Conditions for an energy difference from 2-RDM bounds: 6 electrons in 6 orbitals of ketene with its C1–H4 and C1–H5 bonds stretched to 2.55 Å

Ketene (C₂H₂O, SMILES C=C=O, with its heavy atoms numbered from the left), with its C1–H4 and C1–H5 bonds stretched from 1.07 to 2.55 Å. Bond lengths in Å: C1–C2 1.29. We keep 6 electrons in 6 atom-centred combinations of RHF/def2-SVP orbitals, and freeze the other 16. They are 1 = py(C1), 2 = s(H4), 3 = s(H5), 4 = sp(C1), 5 = px(C1), 6 = px(C2).

H = Σ h_pq E_pq + ½ Σ (pq|rs)(E_pq E_rs − δ_qr E_ps), where E_pq = a_p†a_q + b_p†b_q, and a and b annihilate up and down electrons. Our bounds are for this finite model, defined by these rounded integrals, with h_pq = h_qp, (pq|rs) = (qp|rs) = (rs|pq) and all others zero. Repulsion integrals under 2 were replaced by their mean field. All energies are in millihartree.
h11 = −2246, h22 = −1440, h33 = −1440, h44 = −2410, h55 = −2205, h66 = −1600, h12 = 17, h13 = −17, h23 = 5, h24 = −26, h34 = −26, h56 = −207
(11|11) = 603, (11|22) = 224, (11|33) = 224, (11|44) = 546, (11|55) = 535, (11|66) = 328, (22|22) = 590, (22|33) = 127, (22|44) = 231, (22|55) = 208, (22|66) = 169, (33|33) = 590, (33|44) = 231, (33|55) = 208, (33|66) = 169, (44|44) = 631, (44|55) = 534, (44|66) = 283, (55|55) = 590, (55|66) = 347, (66|66) = 625
(12|12) = 4, (13|13) = 4, (14|14) = 87, (15|15) = 30, (23|23) = 2, (24|24) = 2, (34|34) = 2, (45|45) = 80, (46|46) = 3, (56|56) = 10
(11|12) = 18, (11|13) = −18, (11|23) = −5, (11|24) = −4, (11|34) = −4, (11|56) = 4, (22|12) = 9, (22|13) = −2, (22|14) = −33, (22|23) = 13, (22|24) = −12, (22|56) = 2, (33|12) = 2, (33|13) = −9, (33|14) = 33, (33|23) = 13, (33|34) = −12, (33|56) = 2, (44|12) = 16, (44|13) = −16, (44|23) = −2, (44|24) = −7, (44|34) = −7, (44|56) = −5, (55|12) = 16, (55|13) = −16, (55|23) = −5, (55|24) = −5, (55|34) = −5, (55|56) = 4, (66|12) = 5, (66|13) = −5, (66|23) = −14, (66|56) = −5
(12|14) = 4, (12|24) = −2, (13|14) = 4, (13|34) = 2, (14|24) = 3, (14|34) = −3, (45|46) = −8

Let Δ be the energy of the lowest triplet with 6 electrons less that of the lowest singlet with 6, which is a spin gap within these orbitals. The difference of two lower bounds only estimates Δ. A rigorous window takes each lower bound against the other state's upper bound, so its width is the sum of the two gaps. Which conditions narrow it? The variational 2-RDM (two-electron reduced density matrix) lower bound, or bootstrap, is a semidefinite program. Its unknowns are the one- and two-body moments (expectation values), and it minimizes ⟨H⟩ under conditions that the true state meets. The moments that it finds, the minimizer, need not be those of any state. They can be taken real, and averaged over spin rotations and the changes of orbitals' signs that leave H unchanged. For an open shell, averaging over rotations makes the program smaller but the bound weaker. We start with the sum rules ⟨N⟩ = 6, ⟨E_pq N⟩ = 6⟨E_pq⟩ and ⟨S²⟩ = 0 for the singlet, or ⟨N⟩ = 6, ⟨E_pq N⟩ = 6⟨E_pq⟩ and ⟨S²⟩ = 2 for the triplet, and with ⟨O†O⟩ ≥ 0 for every O that removes two electrons (the P condition), adds two (Q) or moves one (G). At each step we try further conditions, going on to larger ones, up to a limit, if none gains much. We shortlist them by their results, and from that list keep for both states the cheapest that narrows the window at least nine tenths as much as the best. Where a cost differs between the states we give the larger.

For orbital 1, say, α1 = a1†a1, β1 = b1†b1, α1′ = 1 − α1, n1 = E11, m1 = 2 − n1, q1 = n1 − 1, S1 is its spin, and s1 projects on single occupation. Numbers are computed in floating point unless they are called proved. Proved bounds are rounded outwards. Unproved energies and gains can be off by 1 in their last digit, as we round them so that they add up. Working uses the printed numbers, an expectation value given without working uses the unrounded moments, and a 0 may be a small number rounded.

The upper bounds come from trial states. Their main configurations are given as the number of electrons in each orbital, with their weights rounded down.
With 6 electrons, the lowest singlet eigenvector is at −7563.400, with 011211 25.9%, 111111 20.1%, 011220 11.2%, 111120 9.2%, 011202 4.5%, 110211 3.1%.
With 6 electrons, the lowest triplet eigenvector is at −7538.745, with 011211 49.3%, 011220 20.5%, 011202 9.0%, 111111 3.7%, 110211 2.6%, 101211 2.6%.
They put Δ at 24.655.

Step 1. P, Q and G leave gaps of 13.504 and 16.681. So the difference of the two lower bounds has an error of −3.177, and the window on Δ has width 30.185.

We look at the singlet. We show a few of the moments, rounded, in units of 10⁻³. We mostly pick ones that differ a lot from the trial state's, or that a test below depends on.
moment | meaning | trial state | minimizer
q5 | excess electrons in px(C1) | 181 | 155
s5 | px(C1) singly occupied | 617 | 644
S2·S5 | spin correlation of s(H4) and px(C1) | −33 | −58
S3·S5 | spin correlation of s(H5) and px(C1) | −33 | −58
S4·S5 | spin correlation of sp(C1) and px(C1) | 33 | 60
E41² | a pair from py(C1) to sp(C1) | −190 | −248
E54² | a pair from sp(C1) to px(C1) | −10 | −32
Against the trial state, the minimizer changes the terms of H that move no electrons by −17.26. Among the others, it saves most on moving a pair from py(C1) to sp(C1) (−5.05), then a pair from sp(C1) to px(C1) (−1.78).

To find the numbered tests, we scan thousands of simple inequalities at the minimizer, and pick a few that it breaks, favouring short ones with a large estimated gain.

(1) X = −q5 − q6, or 2 less the electrons in px(C1) and px(C2), takes integer values, so X² ≥ X.
⟨X⟩ = ⟨−q5 − q6⟩ = −155 − (−172) = 17
⟨X²⟩ = ⟨2 − s5 − s6 + 2 q5q6⟩ = 2000 − 644 − 638 + 2(−357) = 4
⟨½X(X − 1)⟩ = ½(4) − ½(17) = −6.5, which is impossible. The trial state gives 1.4.

We look at the triplet.
moment | meaning | trial state | minimizer
s6 | px(C2) singly occupied | 625 | 656
S1·S2 | spin correlation of py(C1) and s(H4) | 10 | −71
S1·S3 | spin correlation of py(C1) and s(H5) | 10 | −71
E12 | an electron from s(H4) to py(C1) | −214 | −281
E65n6 | an electron from px(C1) to px(C2), times electrons in px(C2) | 376 | 342
Against the trial state, the minimizer changes the terms of H that move no electrons by −4.27. Among the others, it saves most on moving an electron from s(H4) to py(C1) (−9.23), then an electron from s(H5) to py(C1) (−9.23), then an electron from sp(C1) to s(H4) (−6.25).

Erdahl's T1 condition is ⟨O†O + OO†⟩ ≥ 0 for any sum O of products of three annihilators. The three-body terms cancel.
(2) This tests the amplitude for moving an electron from px(C1) to px(C2) with the T1 operators u = a5b5a6 and v = a5a6b6, writing (u,v) for ⟨u†v + vu†⟩.
(u,u) = ⟨α5β5α6 + α5′β5′α6′⟩ = ⟨½ − ½ s5 + ½ q5q6⟩ = 500 − ½(655) + ½(−337) = 4
(v,v) = ⟨α5α6β6 + α5′α6′β6′⟩ = ⟨½ − ½ s6 + ½ q5q6⟩ = 500 − ½(656) + ½(−337) = 3.5
(u,v) = ⟨b6†b5 − b6†b5α5 − b6†b5α6⟩ = ⟨−½ E65n6 + ½ E65m5⟩ = −½(342) + ½(367) = 12.5
For O = u − v, (O,O) = 4 + 3.5 − 2(12.5) = −17.5, which is impossible. The trial state gives 2.1.

T2 is like T1, but for products of a creator followed by two annihilators. T2′ extends T2 by letting each of its two squares add its own single annihilators, on any of the same orbitals, to O. Three sets in braces give the orbitals for each of O's three factors. Doublet or quartet limits O to that spin. We can ask that a few orbitals have a positive reduced density matrix, with only the electron numbers and spins that the other orbitals can complete. Its higher moments are new unknowns, shared with any other condition on those orbitals.
A condition's cost is its number of Lagrange multipliers: one for an equation or inequality, and r(r + 1)/2 for each spin block with r rows, which makes 2034 for P, Q and G. Its gain is the rise in the bound when we add it and solve again.
To search for good orbitals for a type of condition, we estimate the gains of many choices for one state, solve with up to three of the most promising, and list the best for that state. Other candidates may just take the orbitals of a numbered test. In all we solve with 12 conditions, and list 8.
condition | cost | singlet's gain | triplet's gain | error | width
(2) with any coefficients | 3 | 0.148 | 0.867 | −2.458 | 29.170
density matrix of {5,6} | 15 | 0.285 | 1.118 | −2.344 | 28.782
(1) for every choice of orbitals | 15 | 0.285 | 1.107 | −2.355 | 28.793
T2 on {2,3}†{1}{2,3} | 46 | 0.172 | 0.000 | −3.349 | 30.013
quartet T2 on {2,4,5,6}†{4,6}{5,6} | 78 | 1.245 | 0.511 | −3.911 | 28.429
T2 on {1,2,3,4}†{5,6}{5,6} | 146 | 2.029 | 2.546 | −2.660 | 25.610
T2′ on {2,3,4}†{6}{5,6} | 196 | 1.211 | 1.398 | −2.990 | 27.576
T1 on {6}{1,3,4,5}{1,3,4,5,6} | 231 | 1.613 | 4.033 | −0.757 | 24.539
We keep T1 on {6}{1,3,4,5}{1,3,4,5,6}, and the gaps become 11.891 and 12.648.

Step 2. The triplet has the larger gap.
moment | meaning | trial state | minimizer
n1 | electrons in py(C1) | 210 | 349
q2q6 | excess electrons in s(H4) times excess electrons in px(C2) | −3 | −13
S1·S3 | spin correlation of py(C1) and s(H5) | 10 | −42
S2·S6 | spin correlation of s(H4) and px(C2) | −4 | 20
E13 | an electron from s(H5) to py(C1) | 214 | 259

The negative eigenvalues of the whole T1 matrix, over spin orbitals, add up to −568 in those units, with most weight on products of the orbitals 234 (15%), 123 (13%), 256 (6%) and 334 (3%). Those of T2 add up to −2002, led by 2†34 (4%), 3†24 (4%), 2†13 (4%) and 3†12 (4%).

(3) An odd number of electrons in s(H4), px(C1) and px(C2) leaves a net spin. With Y = q2 + q5 + q6 and T = S2 − S5 − S6, Y + 2Tz is odd, so its square is at least 1, and averaging over rotations gives 3Y² + 4T² ≥ 3.
⟨Y²⟩ = ⟨3 − s2 − s5 − s6 + 2 q2q5 + 2 q2q6 + 2 q5q6⟩ = 3000 − 928 − 635 − 635 + 2(11) + 2(−13) + 2(−355) = 88
⟨T²⟩ = ⟨¾ s2 + ¾ s5 + ¾ s6 − 2 S2·S5 − 2 S2·S6 + 2 S5·S6⟩ = ¾(928) + ¾(635) + ¾(635) − 2(10) − 2(20) + 2(−465) = 658.5
⟨3Y² + 4T² − 3⟩ = 3(88) + 4(658.5) − 3000 = −102, which is impossible. The trial state gives 25.3. Mixing in 102/127.3 ≈ 80% of the trial state would repair it, so alone it can close at most that much of the gap.

Braces limit O to some orbitals.
We solve with 22 conditions, and list 10.
condition | cost | singlet's gain | triplet's gain | error | width
(3) alone | 1 | 0.000 | 0.280 | −0.477 | 24.259
density matrix of {1,3} | 15 | 0.240 | 0.139 | −0.858 | 24.160
T2 on {1,2} | 39 | 0.000 | 0.000 | −0.757 | 24.539
quartet T2 on {4,5,6} | 45 | 0.674 | 0.558 | −0.873 | 23.307
(3) for every choice of orbitals | 60 | 0.000 | 0.280 | −0.477 | 24.259
density matrix of {4,5,6} | 105 | 4.362 | 4.446 | −0.673 | 15.731
T1 on {2}{2,4,5,6}{3,4,5,6} | 211 | 0.314 | 1.860 | +0.789 | 22.365
T1 on {1,2,3,4} | 220 | 4.384 | 5.162 | +0.021 | 14.993
density matrices of {1,5,6}, {2,5,6} and {4,5,6} | 315 | 4.686 | 5.569 | +0.126 | 14.284
T2′ on {1,2,4}†{2,3}{2,3,4} | 573 | 1.520 | 1.851 | −0.426 | 21.168
We keep T1 on {1,2,3,4}, and the gaps become 7.507 and 7.486.

Step 3. The singlet has the larger gap. The unit is now 10⁻⁴.
moment | meaning | trial state | minimizer
q4q5 | excess electrons in sp(C1) times excess electrons in px(C1) | 682 | 555
S2·S6 | spin correlation of s(H4) and px(C2) | 286 | 546
S4·S5 | spin correlation of sp(C1) and px(C1) | 332 | 578
S4·S6 | spin correlation of sp(C1) and px(C2) | −396 | −688
E54² | a pair from sp(C1) to px(C1) | −96 | −319

(4) This tests the amplitude for moving an electron from px(C1) to px(C2) with the T1 operators u = b4a5a6, v = a4b5a6 and w = a4a5b5.
(u,u) = ⟨β4α5α6 + β4′α5′α6′⟩ = ⟨¼ + ¼ q4q5 + ¼ q4q6 + ¼ q5q6 − ⅓ S4·S5 − ⅓ S4·S6 + ⅓ S5·S6⟩ = 74
(v,v) = ⟨α4β5α6 + α4′β5′α6′⟩ = ⟨¼ + ¼ q4q5 + ¼ q4q6 + ¼ q5q6 − ⅓ S4·S5 + ⅓ S4·S6 − ⅓ S5·S6⟩ = 2653
(w,w) = ⟨α4α5β5 + α4′α5′β5′⟩ = ⟨½ − ½ s5 + ½ q4q5⟩ = 2178
(u,v) = ⟨−a4†b5†b4a5⟩ = ⟨⅔ S4·S5⟩ = 386
(u,w) = ⟨−a6†b4†b5a4⟩ = ⟨−⅙ E65 − ⅙ E65q4 − ⅓ E45E64⟩ = −51
(v,w) = ⟨a6†a5 − a6†a5α4 − a6†a5β5⟩ = ⟨−⅙ E65 + ½ E65m5 − ⅙ E65q4 + ⅙ E45E64⟩ = −1793
For O = 12u − 3v − 2w, (O,O) = 144(74) + 9(2653) + 4(2178) − 72(386) − 48(−51) + 12(−1793) = −3615, which is impossible. The trial state gives 7458.

We solve with 11 conditions, and list 5.
condition | cost | singlet's gain | triplet's gain | error | width
density matrix of {4,5,6} | 105 | 3.416 | 3.058 | −0.337 | 8.519
(4) for every choice of orbitals | 120 | 0.154 | 0.139 | +0.006 | 14.700
T2′ on {1,2,3}†{5}{6} | 142 | 0.225 | 0.704 | +0.500 | 14.064
T2 on {4,5,6} | 423 | 0.587 | 0.808 | +0.242 | 13.598
T1 on {4,5}{5,6}{1,2,3,5,6} | 433 | 0.762 | 1.317 | +0.576 | 12.914
We keep the density matrix of {4,5,6}, and the gaps become 4.091 and 4.428. The window is narrower, but the two errors cancel less well than before.

Step 4. The triplet has the larger gap.
moment | meaning | trial state | minimizer
S1·S5 | spin correlation of py(C1) and px(C1) | 63 | 241
S2·S5 | spin correlation of s(H4) and px(C1) | 40 | 105
S2·S6 | spin correlation of s(H4) and px(C2) | −40 | 158
E13 | an electron from s(H5) to py(C1) | 2143 | 2327
E34 | an electron from sp(C1) to s(H5) | 1628 | 1894

(5) This tests the spins and occupations of s(H4), px(C1) and px(C2) with the T1 operators u = b2a5a6, v = a2a5b6 and w = a2b5a6.
(u,u) = ⟨β2α5α6 + β2′α5′α6′⟩ = ⟨¼ + ¼ q2q5 + ¼ q2q6 + ¼ q5q6 − ⅓ S2·S5 − ⅓ S2·S6 + ⅓ S5·S6⟩ = −53, which is already impossible
(v,v) = ⟨α2α5β6 + α2′α5′β6′⟩ = ⟨¼ + ¼ q2q5 + ¼ q2q6 + ¼ q5q6 + ⅓ S2·S5 − ⅓ S2·S6 − ⅓ S5·S6⟩ = 3122
(w,w) = ⟨α2β5α6 + α2′β5′α6′⟩ = ⟨¼ + ¼ q2q5 + ¼ q2q6 + ¼ q5q6 − ⅓ S2·S5 + ⅓ S2·S6 − ⅓ S5·S6⟩ = 3157
(u,v) = ⟨−a2†b6†b2a6⟩ = ⟨⅔ S2·S6⟩ = 106
(u,w) = ⟨−a2†b5†b2a5⟩ = ⟨⅔ S2·S5⟩ = 70
(v,w) = ⟨−a5†b6†b5a6⟩ = ⟨⅔ S5·S6⟩ = −3105
For O = 2u − v − w, (O,O) = 4(−53) + 3122 + 3157 − 4(106) − 4(70) + 2(−3105) = −847, which is impossible. The trial state gives 63.

(6) An odd number of electrons in s(H4), px(C1) and px(C2) leaves a net spin. With Y = q2 − q5 − q6 and T = S2 − S5 − S6, Y + 2Tz is odd, so 3Y² + 4T² ≥ 3.
⟨Y²⟩ = ⟨3 − s2 − s5 − s6 − 2 q2q5 − 2 q2q6 + 2 q5q6⟩ = 30000 − 9333 − 6286 − 6317 − 2(71) − 2(−93) + 2(−3631) = 846
⟨T²⟩ = ⟨¾ s2 + ¾ s5 + ¾ s6 − 2 S2·S5 − 2 S2·S6 + 2 S5·S6⟩ = ¾(9333) + ¾(6286) + ¾(6317) − 2(105) − 2(158) + 2(−4657) = 6612
⟨3Y² + 4T² − 3⟩ = 3(846) + 4(6612) − 30000 = −1014, which is impossible. The trial state gives 268. So alone it can close at most 1014/1282 ≈ 79% of the gap.

We solve with 22 conditions, and list 11. From a long list like this one we also drop some at random, but never the best of all for that state.
condition | cost | singlet's gain | triplet's gain | error | width
(6) alone | 1 | 0.000 | 0.265 | −0.072 | 8.254
(5) with any coefficients | 6 | 0.000 | 0.672 | +0.335 | 7.847
T1 on {2,5,6} | 37 | 0.000 | 0.672 | +0.335 | 7.847
T1 on {6}{5,6}{1,2,4} | 51 | 0.045 | 0.716 | +0.334 | 7.758
density matrix of {2,5,6} | 105 | 0.035 | 0.738 | +0.366 | 7.746
T2′ on {1,2,4}†{5}{6} | 142 | 0.001 | 0.633 | +0.295 | 7.885
T2 on {2,5,6} | 423 | 0.000 | 0.639 | +0.302 | 7.880
T2 on {1,2,3,5}†{1,5}{5,6} | 484 | 0.085 | 0.635 | +0.213 | 7.799
density matrix of {1,2,5,6} | 860 | 0.816 | 1.501 | +0.348 | 6.202
T1 on {1,2,3,5,6} | 875 | 0.449 | 0.982 | +0.196 | 7.088
quartet T2 on {1,2,4,5,6}†{1,4,5,6}{3,4,5,6} | 1275 | 0.615 | 0.080 | −0.872 | 7.824
We keep the density matrix of {1,2,5,6}, and the gaps become 3.275 and 2.927.

Step 5. The singlet has the larger gap.
moment | meaning | trial state | minimizer
S1·S5 | spin correlation of py(C1) and px(C1) | 243 | 345
S1·S6 | spin correlation of py(C1) and px(C2) | −260 | −405
S3·S6 | spin correlation of s(H5) and px(C2) | 286 | 414
E31 | an electron from py(C1) to s(H5) | 4372 | 4414
E42 | an electron from s(H4) to sp(C1) | 4048 | 4120

We solve with 20 conditions, and list 10.
condition | cost | singlet's gain | triplet's gain | error | width
density matrix of {1,2,3} | 105 | 0.140 | 0.454 | +0.662 | 5.608
T2′ on {1,3}†{1,3}{5,6} | 336 | 0.054 | 0.005 | +0.299 | 6.143
T2 on {5,6}†{2,3,4}{1,2,3,4} | 543 | 0.282 | 0.192 | +0.258 | 5.728
density matrix of {1,2,3,4} | 860 | 0.812 | 1.244 | +0.780 | 4.146
T1 on {1,3,4,5,6} | 875 | 0.367 | 0.165 | +0.146 | 5.670
T1 on {1,5,6}{2,3,6}{1,3,4,5} | 1396 | 0.295 | 0.230 | +0.283 | 5.677
all of T1 | 2695 | 0.867 | 0.586 | +0.067 | 4.749
quartet T2 on {1,3,4,5,6}†{1,3,4,5,6}{2,3,4,5,6} | 2850 | 0.618 | 0.004 | −0.266 | 5.580
T2′ on {1,4,5,6} | 2928 | 0.437 | 0.132 | +0.043 | 5.633
T2′ on {1,3,4,5,6}†{1,3,5,6}{3,4,5,6} | 9150 | 1.100 | 0.179 | −0.573 | 4.923
We keep the density matrix of {1,2,3,4}, and the gaps become 2.463 and 1.683. The window is narrower, but the two errors cancel less well than before.

Step 6. The singlet has the larger gap.
moment | meaning | trial state | minimizer
S1·S5 | spin correlation of py(C1) and px(C1) | 243 | 324
S1·S6 | spin correlation of py(C1) and px(C2) | −260 | −380
S3·S6 | spin correlation of s(H5) and px(C2) | 286 | 389
E31 | an electron from py(C1) to s(H5) | 4372 | 4399
E42 | an electron from s(H4) to sp(C1) | 4048 | 4109

We solve with 7 conditions, and list 5.
condition | cost | singlet's gain | triplet's gain | error | width
quartet T2 on {1,2,3,4,5,6}†{1,3,5,6}{2,3,5,6} | 1830 | 0.371 | 0.000 | +0.409 | 3.775
all of T1 | 2695 | 0.591 | 0.493 | +0.682 | 3.062
T2 on {3,5,6}†{2,3,4,5,6}{1,2,3,4,5,6} | 6600 | 0.334 | 0.282 | +0.728 | 3.530
T2 on {1,3,4,5,6} | 9150 | 0.521 | 0.134 | +0.393 | 3.491
T2 on {1,2,3,5,6} | 9150 | 0.220 | 0.099 | +0.659 | 3.827
We keep all of T1, and the gaps become 1.872 and 1.190.

For comparison, P, Q and G would leave 4.366 and 4.165 with all of T1 at a cost of 2695, or 0.463 and 1.775 with all of T2′ at a cost of 30201.

For the member of the multiplet with Sz = S, which S₊ annihilates, instead of the average over rotations, P, Q and G alone would cost 5772 and leave an energy gap of 4.712 for the triplet.

For the conditions that we kept, the Lagrange multipliers write H as a constant plus terms with nonnegative expectation values (a sum-of-squares certificate, too long to print). Rounding them and the trial states, checking in exact arithmetic and rounding the result outwards proves −7565.273 ≤ E(singlet) ≤ −7563.400 and −7539.936 ≤ E(triplet) ≤ −7538.745.
So 23.464 ≤ Δ ≤ 26.528.